Casimir bounds for Mn₆ as a singly bridged pair of triangles

Sites 1, 2, 5, 6 are Mn³⁺ (s = 2); sites 3, 4 are Mn⁴⁺ (s = 3/2). H = Σ J Sᵢ·Sⱼ over 7 bonds (model values, cm⁻¹):
J = 30 on 1–3, 2–3, 4–5, 4–6
J = −10 on 3–4
J = −4 on 1–2, 5–6
Bound E₀, the lowest of its 10,000 energies, by splitting H into solvable pieces.

Bounds are rounded outwards (lower ones down, upper ones up). Gaps, the slack and its shares come from the printed numbers.

If H is a sum of pieces, E₀ is at least the sum of their lowest eigenvalues. S(A) sums the spins on the sites A, so S(A)² = Σ s(s+1) + 2Σ Sᵢ·Sⱼ. Two such spins of sizes a and b, coupled to c (written a ⊗ b → c), have S(A)·S(B) = [c(c+1) − a(a+1) − b(b+1)]/2. Images are under the 8 symmetries generated by (5 6), (1 2) and (1 5)(2 6)(3 4).

Minimizing each bond, E₀ ≥ −2×4×2×2 − 4×30×(3/2)×(2 + 1) − 10×(3/2)×(3/2) = −594.5. That would need S₃·S(1,2) = −2×4.5 = −9, below its minimum −7.5.

A star is a site with some of its neighbours. A linear program shares the couplings among stars:
  30 S₃·S(1,2) ≥ −30×(3/2)×(4 + 1) = −225; likewise S₄·S(5,6)
  −4 S₁·S₂ ≥ −4×2×2 = −16; likewise S₅·S₆
  −10 S₃·S₄ ≥ −10×(3/2)×(3/2) = −22.5
So E₀ ≥ −2×225 − 2×16 − 22.5 = −504.5. Triangles such as S(1,2,3)² gain nothing.

Any state's mean energy bounds E₀ from above. A collinear state with 3, 4 down satisfies every bond and gives −4×90 − 22.5 − 2×16 = −414.5. In a coupled state Sᵢ acts as gᵢS(A) (projection theorem), with g = 1 at first. Joining A to B adds the energy K times the product S(A)·S(B), where K = Σ J gᵢgⱼ over the bonds between them:
  Align S(1,2) to 4: g = 1/2, inner bonds −4×4 = −16.
  Align S(5,6) to 4: g = 1/2, inner bonds −4×4 = −16.
  S(1,2) with S₃, 4 ⊗ 3/2 → 5/2: product (8.75 − 20 − 3.75)/2 = −7.5, K = 2×30×(1/2) = 30, energy −225; g scales by (20 − 7.5)/8.75 = 10/7 and −3/7.
  S₄ with S(5,6), 3/2 ⊗ 4 → 5/2: product (8.75 − 3.75 − 20)/2 = −7.5, K = 2×30×(1/2) = 30, energy −225; g scales by (3.75 − 7.5)/8.75 = −3/7 and 10/7.
  S(1,2,3) with S(4,5,6), 5/2 ⊗ 5/2 → 5: product (30 − 8.75 − 8.75)/2 = 6.25, K = −10×(−3/7)×(−3/7) = −90/49, energy −1125/98.
So E₀ ≤ −2×16 − 2×225 − 1125/98 = −48361/98, with S = 5.

method | certified E₀ | relative gap to −495.64
7 bonds | ≥ −594.50 | 20%
+ 12 stars | ≥ −504.50 | 1.8%
+ 2 triangles | ≥ −504.50 | 1.8%
+ mixtures of S(A)², S(B)², S(A)·S(B) (<0.1 s) | ≥ −504.50 | 1.8%
SDP, ⟨O†O⟩ ≥ 0 for O linear in the spins (5 moments, <0.1 s) | ≥ −654.72 | 32%
SDP, O quadratic (33 moments, <0.1 s) | ≥ −495.81 | 0.034%
collinear | ≤ −414.50 | 16%
coupled | ≤ −493.47 | 0.44%
diagonalization (blocks ≤ 216, <0.1 s) | −495.65 to −495.64 | 0

Uncertified ⟨Sᵢ·Sⱼ⟩, averaged over images, in the ground state (coupled state in brackets): 4.00 (4.00) on 1–2, −3.74 (−3.75) on 1–3, 1.54 (1.15) on 3–4. The last split's slack, −495.64 + 504.5 = 8.86, divides among its pieces by how far their means in that state (from unrounded correlations) exceed their minima:
piece | mean | minimum | share with images
−10 S₃·S₄ | −15.42 | −22.5 | 80%
30 S₃·S(1,2) | −224.11 | −225 | 20%
−4 S₁·S₂ | −16 | −16 | 0%

Diagonalization finds S = 5 for the ground state. It puts other total spins, led by 4, above −487.49, so at least 8.15 cm⁻¹ higher.